Three-index conditions on a few orbitals: BrF, (10e, 10o)

The bond length is set to 1.77 Å. H is the Coulomb Hamiltonian of 10 electrons in the 10 natural orbitals of a ¹A₁ CASSCF/cc-pVTZ solution, with 17 inner orbitals (10 a₁, 1 a₂, 3 b₁, 3 b₂) kept full. This finite model is defined by its integrals in double precision, and its lower bounds say nothing about the continuum.

Orbitals (C2v labels; main atomic weights; outer means beyond the valence shells):
1 (b₁), 2 (b₂): Br 4pπ
3 (b₁), 4 (b₂): F 2pπ
5 (a₁): σ; F 2p 69%, Br 4p 28%
6 (a₁): σ*; Br 4p 54%, F 2p 24%, non-valence 17%
7 (b₁), 8 (b₂): outer F pπ
9 (a₁), 10 (a₂): outer F dδ

The determinant Φ with occupations |2222200000⟩ lies at −2671.8628 hartree. E is H's lowest singlet eigenvalue, in millihartree (mEh) from there, and −E will be called the correlation energy. On which orbitals must T1 and T2′ be imposed to mend the DQG lower bound?

Energy bounds are rounded outwards (lower ones down, upper ones up). The gaps and percentages that follow come from the printed numbers.

⟨H⟩ is linear in the one- and two-electron density matrices (the moments), so its minimum under conditions that every state obeys is a lower bound, here certified in interval arithmetic. The minimizing moments are called the optimum. With annihilators a, occupations n = a†a and their total N, ⟨B†B⟩ ≥ 0 for any linear combination B of monomials aa (D), a†a† (Q) or a†a (G). For aaa (T1) or a†aa (T2), the three-electron terms cancel in ⟨B†B + BB†⟩ ≥ 0. T2′ is ⟨B†B + CC†⟩ ≥ 0, where C is of type a†aa and B adds single annihilators to it. The moments are spin-invariant, and obey the sum rules ⟨X(N − 10)⟩ = ⟨XS_z⟩ = 0 for X = 1 or a†a.

Full CI (4,956 ¹A₁ functions) gives a state Ψ with the leading weights |2222200000⟩ 0.961, |2222020000⟩ 0.014, |2212111000⟩ 0.0057, |2221110100⟩ 0.0057, |2211201100⟩ 0.0042, |2202202000⟩ 0.0023 and occupations 2.000, 2.000, 1.981, 1.981, 1.959, 0.042, 0.016, 0.016, 0.003, 0.003. Ψ proves E ≤ −129.119 and is numerically exact, so a lower bound's gap to that is its own slack. DQG gives E ≥ −136.37 in 0.7 s, a gap of 7.251 mEh, or 5.6% of the correlation energy.

Restricted to k orbitals, T1 and T2′ are matrices with one row for each operator, or k(2k² − k + 1) spin-adapted rows. The DQG optimum, with (uncertified) occupations 1.998, 1.998, 1.981, 1.981, 1.956, 0.046, 0.017, 0.017, 0.004, 0.004, violates them by over 10⁻⁵ on 8 of the 45 pairs, 72 of the 120 triples and 189 of the 210 quadruples of orbitals. An eigenvalue is the least value of a condition's mean square over B with coefficients of norm 1. Each line below adds the conditions on one of the most violated sets to DQG, or on all sets of a size at once, as separate matrices.
orbitals | rows | lowest eigenvalue | E ≥ | DQG gap closed
{7,9} | 14 | −0.00055 | −136.36 | 0.1%
{7,10} | 14 | −0.00055 | −136.36 | 0.1%
{3,5,6} | 48 | −0.0011 | −136.24 | 1.8%
{4,5,6} | 48 | −0.0011 | −136.24 | 1.8%
{5,6,9} | 48 | −0.00082 | −136.35 | 0.3%
{3,5,6,7} | 116 | −0.0018 | −136.03 | 4.7%
{4,5,6,8} | 116 | −0.0018 | −136.03 | 4.7%
{3,4,5,6} | 116 | −0.0014 | −136.07 | 4.1%
{1,3,5,6} | 116 | −0.0012 | −136.21 | 2.2%
all pairs | 630 | – | −136.17 | 2.8%
all triples | 5760 | – | −135.57 | 11%

Now grow the best of those quadruples, 4 [F 2pπ], 5 [σ], 6 [σ*] and 8 [outer F pπ], by adding each time the orbital that exposes the lowest eigenvalue. The DQG optimum violates T1 on the set. For B = a₈↑a₆↑a₅↑ (braces are anticommutators), {B†, B} = n₅↑n₆↑n₈↑ + (1−n₅↑)(1−n₆↑)(1−n₈↑) = 1 − n₅↑ − n₆↑ − n₈↑ + n₅↑n₆↑ + n₅↑n₈↑ + n₆↑n₈↑ has the mean 0.0001 in Ψ, but −0.0003 in that optimum.
The DQG optimum violates T2′ on the set. Take B₁ = a†₈↓a₈↑a₆↑ and B₂ = a†₅↓a₈↑a₄↑.
rounded mean of | Ψ | DQG
{B₁†, B₁} = n₆↑n₈↑(1−n₈↓) + (1−n₆↑)(1−n₈↑)n₈↓ = n₈↓ + n₆↑n₈↑ − n₆↑n₈↓ − n₈↑n₈↓ | 0.00449 | 0.00385
{B₂†, B₂} = n₄↑(1−n₅↓)n₈↑ + (1−n₄↑)n₅↓(1−n₈↑) | 0.00188 | 0.00010
{B₁†, B₂} = [n₈↑ + (1−n₈↑)]a†₅↓a†₆↑a₈↓a₄↑ = a†₅↓a†₆↑a₈↓a₄↑ | 0.00073 | 0.00146
In the last column the cross term's size exceeds the Cauchy–Schwarz limit √(0.00385×0.00010) = 0.00062. For B = B₁ − 2B₂, ⟨B†B + BB†⟩ = 0.00385 + 4×0.00010 − 4×0.00146 = −0.00159, against 0.00909 in Ψ. With 116 rows on {4,5,6,8} (0.9 s), E ≥ −136.03: 4.7% of the DQG gap is closed.

Adding orbital 1, 2, 3, 7, 9 or 10 would expose an eigenvalue of −0.00049, −0.00082, −0.0019, −0.00075, −0.00094 or −0.00081, so 3 [F 2pπ] is next. The previous optimum violates T1 on the enlarged set. Take B₁ = a₆↓a₅↑a₃↑ and B₂ = a₆↑a₅↑a₃↓.
rounded mean of | Ψ | optimum
{B₁†, B₁} = n₃↑n₅↑n₆↓ + (1−n₃↑)(1−n₅↑)(1−n₆↓) = 1 − n₃↑ − n₅↑ − n₆↓ + n₃↑n₅↑ + n₃↑n₆↓ + n₅↑n₆↓ | 0.00567 | 0.00505
{B₂†, B₂} = n₃↓n₅↑n₆↑ + (1−n₃↓)(1−n₅↑)(1−n₆↑) | 0.00079 | 0.00014
{B₁†, B₂} = [n₅↑ + (1−n₅↑)]a†₃↑a†₆↓a₆↑a₃↓ = a†₃↑a†₆↓a₆↑a₃↓ | 0.00056 | 0.00175
In the last column the cross term's size exceeds the Cauchy–Schwarz limit √(0.00505×0.00014) = 0.00084. For B = B₁ − 2B₂, ⟨B†B + BB†⟩ = 0.00505 + 4×0.00014 − 4×0.00175 = −0.00139, against 0.00659 in Ψ.
The previous optimum violates T2′ on the enlarged set. Take B₁ = a†₃↓a₆↓a₅↑ and B₂ = a†₃↑a₆↑a₅↑.
rounded mean of | Ψ | optimum
{B₁†, B₁} = (1−n₃↓)n₅↑n₆↓ + n₃↓(1−n₅↑)(1−n₆↓) = n₃↓ − n₃↓n₅↑ − n₃↓n₆↓ + n₅↑n₆↓ | 0.00551 | 0.00517
{B₂†, B₂} = (1−n₃↑)n₅↑n₆↑ + n₃↑(1−n₅↑)(1−n₆↑) | 0.00063 | 0.00027
{B₁†, B₂} = −[n₅↑ + (1−n₅↑)]a†₃↑a†₆↓a₆↑a₃↓ = −a†₃↑a†₆↓a₆↑a₃↓ | −0.00056 | −0.00175
In the last column the cross term's size exceeds the Cauchy–Schwarz limit √(0.00517×0.00027) = 0.00118. For B = B₁ + 3B₂, ⟨B†B + BB†⟩ = 0.00517 + 9×0.00027 − 6×0.00175 = −0.00290, against 0.00782 in Ψ. With 230 rows on {3,4,5,6,8} (1.1 s), E ≥ −135.82: 7.6% of the DQG gap is closed.

Adding orbital 1, 2, 7, 9 or 10 would expose an eigenvalue of −0.00057, −0.00092, −0.0018, −0.00080 or −0.00074, so 7 [outer F pπ] is next. The previous optimum violates T1 on the enlarged set. For B = a₇↑a₄↓a₃↑, {B†, B} = n₃↑n₄↓n₇↑ + (1−n₃↑)(1−n₄↓)(1−n₇↑) = 1 − n₃↑ − n₄↓ − n₇↑ + n₃↑n₄↓ + n₃↑n₇↑ + n₄↓n₇↑ has the mean 0.0006 in Ψ, but −0.0004 in that optimum.
The previous optimum violates T2′ on the enlarged set. For B = a†₈↓a₇↑a₃↑, {B†, B} = n₃↑n₇↑(1−n₈↓) + (1−n₃↑)(1−n₇↑)n₈↓ = n₈↓ + n₃↑n₇↑ − n₃↑n₈↓ − n₇↑n₈↓ has the mean 0.0002 in Ψ, but −0.0005 in that optimum. With 402 rows on {3,4,5,6,7,8} (1.3 s), E ≥ −134.54: 25% of the DQG gap is closed.

Adding orbital 1, 2, 9 or 10 would expose an eigenvalue of −0.0011, −0.0011, −0.00071 or −0.00071, so 1 [Br 4pπ] is next. With 644 rows on {1,3,4,5,6,7,8} (2.2 s), E ≥ −133.64: 38% of the DQG gap is closed.

Adding orbital 2, 9 or 10 would expose an eigenvalue of −0.0015, −0.00073 or −0.00067, so 2 [Br 4pπ] is next. With 968 rows on {1,2,3,4,5,6,7,8} (4.2 s), E ≥ −131.73: 64% of the DQG gap is closed.

Adding orbital 9 or 10 would expose an eigenvalue of −0.00047 or −0.00047, so 9 [outer F dδ] is next. With 1,386 rows on {1,2,3,4,5,6,7,8,9} (8.6 s), E ≥ −131.34: 69% of the DQG gap is closed.

Orbital 10 [outer F dδ] comes last. With 1,910 rows on {1,2,3,4,5,6,7,8,9,10} (19 s), E ≥ −129.393: 96% of the DQG gap is closed, and 0.274 mEh (0.21% of the correlation energy) is left.

So 8 of the 10 orbitals, with 51% of the rows, bring 67% of what all 10 gain.